One proton and three neutrons in the 0d5/2 shell with an attraction in J = 4 pairs alone: bounds on the lowest I = 3, T = 1 level

One proton and three neutrons occupy one j = 5/2 orbit, a finite basis of 12 states. In MeV,
H = −n₄,
where n_J counts the pairs of angular momentum J = 0, …, 5 (isospin 1 for even J, 0 for odd). The lowest level thus has as many J = 4 pairs as its quantum numbers permit. Bound E, the lowest of the three levels with total spin I = 3 and isospin T = 1.

After allowing for any numerical error, bounds are rounded outwards (lower ones down, upper ones up). Gaps and percentages come from the printed numbers.

⟨H⟩ depends only on the mean n_J ≥ 0, so minimizing it under any conditions that every state obeys bounds E from below. There are 4·3/2 = 6 pairs, so E ≥ 6·(−1) = −6. Written as a sum over pairs, T² fixes Y = n₀ + n₂ + n₄ at T(T + 1)/2 + 3·4·2/8 = 4. Likewise I² fixes X = 2 n₁ + 6 n₂ + 12 n₃ + 20 n₄ + 30 n₅ at I(I + 1) + 4·2·j(j + 1) = 12 + 70 = 82. These sum rules give −3.90, at n₀ = 1/10, n₁ = 2 and n₄ = 39/10.

The square of the rank-k multipole operator (k = 2, …, 5) can't be negative. Recoupled into pairs, it is G_k = 4 + 2 Σ R_k(J) n_J ≥ 0, with R_k(J) = −6(−1)^J{5/2 5/2 J; 5/2 5/2 k} (a 6j symbol). The isovector one (k ≥ 1) is G′_k = 12 + 2 (Σ_(J even) − 3 Σ_(J odd)) R_k(J) n_J ≥ 0. The SO(5) quasi-spin Casimir gives n₀ = [(4 − v)(14 − v)/4 + t(t + 1) − 2]/6 at seniority v and reduced isospin t. State counting allows (v, t) = (2, 0) and (4, 1), with n₀ = 2/3 and 0, so n₀ ≤ 2/3.

Of these 10 inequalities the minimum violates one. Each step imposes the violated one that raises the bound most.
1. G₃ = 4 − (210 n₀ + 66 n₁ − 87 n₂ − 79 n₃ + 95 n₄ − 25 n₅)/105 is −69/70 there. Imposing G₃ ≥ 0 gives E ≥ −3.69, at n₁ = 44/25, n₂ = 11/35, n₃ = 6/25 and n₄ = 129/35.
Now all 10 hold. The linear program's multipliers give a certificate, in which no term after the first is negative in this sector. Using Σ n_J = 6,
H = −129/35 + (6/11) n₀ + (9/11) n₅ + (3/11) G₃ − (19/77) (Y − 4) − (29/770) (X − 82) ≥ −129/35.
Leaving out one group at a time, the linear program falls to −3.90 without the odd-rank G_k, and can spare seniority, the G′_k or the even-rank G_k.

Trial states in this sector bound E from above. One of greatest G₂, with n_J ≈ 0.48, 0.41, 1.94, 0.54, 1.58, 1.05, gives E ≤ −1.58. The best I = 3, T = 1 vector in 10 determinants (20 ms), with n_J ≈ 0.01, 1.06, 0.83, 0.92, 3.16, 0.02, gives E ≤ −3.16. The best vector's excess of 0.53 MeV over −3.69 comes from the certificate's terms (multiplier times value in the unrounded state), led by (3/11)·1.83 for G₃ (94%) and (9/11)·0.0226 for n₅ (3%). The other 3% is rounding and smaller terms.

For O of the form a†a†a† (T1) or a†a†a (T2), the three-body terms of O†O + OO† ≥ 0 cancel, which leaves 25 matrix conditions on the n_J, of size ≤ 6. Step 1 violates six, above all T2 at rank 1/2 and isospin 1/2. That one implies −75 n₀ − 98 n₁ + 176 n₂ + 243 n₃ − 52 n₄ + 25 n₅ ≥ 0, where step 1 has −251, and this cut alone gives −3.34. With all 25, a minimum (uncertified) has n_J ≈ 0.00, 1.23, 0.69, 0.77, 3.31, 0.00.
conditions | E ≥ | gap | time
sum rules | −3.90 | 97% | <1 ms
linear program | −3.69 | 70% | <1 ms
+ T1 | −3.69 | 70% | 20 ms
+ T2 | −3.31 | 20% | 40 ms
Gaps to the upper bound are shares of the 0.76 MeV of binding below −2.40, the mean energy of all T = 1 states. So −3.31 ≤ E ≤ −3.16 MeV, with the lower bound from the T2 row, whose own certificate isn't printed.

Nearby spins have these numbers of levels, two lower bounds and upper bound.
I | levels | linear program | + T1, T2 | E ≤
1 | 2 | −3.22 | −2.84 | −2.44
2 | 2 | −3.45 | −3.04 | −2.37
3 | 3 | −3.69 | −3.31 | −3.16
4 | 2 | −3.99 | −3.46 | −2.25
5 | 2 | −4.00 | −3.49 | −3.18
6 | 1 | −4.00 | −3.53 | −2.85
7 | 1 | −4.00 | −3.58 | −3.35
The lowest T = 1 level lies at or below −3.35. Run on all 7 possible spins, the linear program leaves 2 ≤ I ≤ 7 for it, the least bound among the rest being −3.22 at I = 1. Adding T1 and T2 leaves 4 ≤ I ≤ 7, the least bound among the rest being −3.31 at I = 3.